Temple's bound for LiH₅⁷⁺ as a piece of the face-centred cubic lattice

Nuclei 1–6, of charges 1, 1, 1, 1, 3, 1, are fixed at (0,0,0), (0,1,1), (0,2,0), (1,0,1), (1,1,2) and (2,0,0), in units of 1.5/√2. An electron in ℝ³, at distances r₁, …, r₆ from them, has H = −½Δ − 1/r₁ − 1/r₂ − 1/r₃ − 1/r₄ − 3/r₅ − 1/r₆ in atomic units. We enclose its ground energy E from a trial function's mean ⟨H⟩ and variance σ².

Bounds are rounded outwards (lower ones down, upper ones up), and gaps come from the printed numbers. Each basis's ⟨H⟩ and Eckart's numerator are rounded up, and ρ and Eckart's denominator down.

The point group Cs makes the sites within {2,4} and {3,6} equivalent. The distances, which the sums use unrounded, are
site | to 1 | to 2 | to 3 | to 4 | to 5 | to 6 | others' charge/distance, summed | ⟨H⟩ in its 1s orbital
1 | 0 | 1.5 | 2.12 | 1.5 | 2.60 | 2.12 | 3.43 | −3.70
2 | 1.5 | 0 | 1.5 | 1.5 | 1.5 | 2.60 | 4.38 | −4.38
3 | 2.12 | 1.5 | 0 | 2.60 | 2.60 | 3 | 3.01 | −3.37
5 | 2.60 | 1.5 | 2.60 | 1.5 | 0 | 2.60 | 2.49 | −6.99

The ground state has no node, so the group leaves it unchanged, and all trial functions below are invariant too. If ρ is at most the next level of that symmetry, then ⟨(H−E)(H−ρ)⟩ ≥ 0, so E ≥ ⟨H⟩ − σ²/(ρ − ⟨H⟩) once ⟨H⟩ < ρ. Birman–Schwinger with N Sturmian shells on each of the 6 sites and a bounded tail certifies these floors under the first three such levels:
N | lowest | second | third | time
2 | −10.9 | −6.01 | −5.56 | 20 ms
4 | −8.19 | −4.96 | −3.74 | 30 ms
6 | −7.46 | −4.84 | −3.63 | 80 ms
8 | −7.24 | −4.80 | −3.61 | 0.4 s
10 | −7.143 | −4.784 | −3.607 | 2.2 s
So take ρ = −4.79.

As a first trial function u, add up
3e^(−r₅²) + 10e^(−8r₅²).
With T = −½Δ and V = T − H, normalized u has ⟨T⟩ = 4.23, ⟨V⟩ = 10.95, ‖Tu‖² = 59.3, 2⟨Tu,Vu⟩ = 167.6 and ⟨V²⟩ = 181.2. So ⟨H⟩ is in [−6.73, −6.72] and σ² = ‖Hu‖² − ⟨H⟩² ≈ 59.3 − 167.6 + 181.2 − 45.2, from unrounded integrals, is at most 27.7, which gives E ≥ −6.73 − 27.7/1.93 ≥ −21.1.

Now give each site Gaussians with exponents 0.2×2.5ʲ, j = 0–31 for s, 1–10 for p, 1–6 for d and 2–4 for f, and keep their combinations of that symmetry; the interval integrals take 11 s. Temple uses the Ritz vector, and Lehmann's bound is Temple's maximized over the basis, which grows in j or in angular momentum, whichever gives the smaller σ². The split is the percentage of σ² within 0.04 of a site, from 0.04 to 0.4, and beyond 0.4 (uncertified).
basis | size | ⟨H⟩ | σ² ≤ | split | Temple | Lehmann | its gap/(−E)
s, j≤3 | 16 | −6.577 | 19.5 | 38/53/9 | −17.49 | −11.22 | 66%
s, j≤6 | 28 | −6.993 | 15.0 | 86/13/1 | −13.81 | −9.75 | 39%
s, j≤10 | 44 | −7.006 | 3.13 | 95/1/4 | −8.42 | −8.05 | 15%
s, j≤15 | 64 | −7.006 | 0.457 | 70/5/25 | −7.22 | −7.20 | 2.8%
s, j≤20 | 84 | −7.0064 | 0.174 | 20/14/66 | −7.085 | −7.067 | 0.86%
sp, j≤20 | 184 | −7.0299 | 0.0407 | 78/2/20 | −7.049 | −7.048 | 0.26%
sp, j≤25 | 204 | −7.02995 | 0.0123 | 27/8/65 | −7.0355 | −7.0347 | 0.068%
spd, j≤25 | 300 | −7.03064 | 0.00424 | 76/5/19 | −7.0326 | −7.0324 | 0.025%
spd, j≤31 | 324 | −7.030645 | 0.00128 | 21/16/63 | −7.03122 | −7.03108 | 0.0062%
spdf, j≤31 | 390 | −7.030673 | 0.000479 | 46/12/42 | −7.03089 | −7.03087 | 0.0028%
In the last row Temple's bound is 0.000479/2.24 ≈ 0.00021 under ⟨H⟩, and beats the Sturmian floor −7.143.

Raising the top exponent from 1907 to 186265 divides σ² by 6.8 and lifts Temple's bound by 1.2, while the unrounded ⟨H⟩ moves by 6×10⁻⁵. A missing cusp costs variance in proportion to (charge × ψ)² at the site. The best ψ has |ψ| = 0.0087 at {1}, |ψ| = 0.10 at {2,4}, |ψ| = 0.0051 at {3,6} and |ψ| = 2.9 at {5}, which, counting every site, predicts shares of <1%, <1%, <1% and 100%; within 0.04 of the sites, the row s, j≤10 has <1%, <1%, <1% and 100%. In the row s, j≤3, Lehmann's vector cuts Temple's error, measured from −7.030673, 2.5-fold although only 35% of it is the wanted state; 58% is the last row's second Ritz state, at −4.76.

Leaving out some of the 390 functions moves the two unrounded bounds as follows:
left out | ⟨H⟩ rises by | Lehmann falls by
j>10 | 5.9×10⁻⁵ | 0.34
exponents up to 0.5 | 0.00086 | 0.0018
p | 0.0027 | 0.0088
d | 0.00045 | 0.0017
f | 2.8×10⁻⁵ | 0.00021
those on {1} | 4.2×10⁻⁶ | 1.7×10⁻⁵
those on {2,4} | 0.0013 | 0.0014
those on {3,6} | 3.7×10⁻⁶ | 2.1×10⁻⁵
those on {5} | 1.1 | 0.80

With ρ = −6.01 from N = 2, Temple's last gap would be 0.00047 in place of 0.00021. Lehmann's method with two levels under ρ = −3.61 gives E ≥ −7.03080. Its floor for the second level of this symmetry, with the second Ritz value, puts that level in [−4.76387, −4.76367], which is [2.26680, 2.26713] above E. By Eckart's inequality, at most (⟨H⟩ − E)/(ρ − E) ≤ 0.00013/2.24 ≤ 5.9×10⁻⁵ of the last Ritz vector's squared norm lies outside the true state. Altogether −7.0308 ≤ E ≤ −7.030673.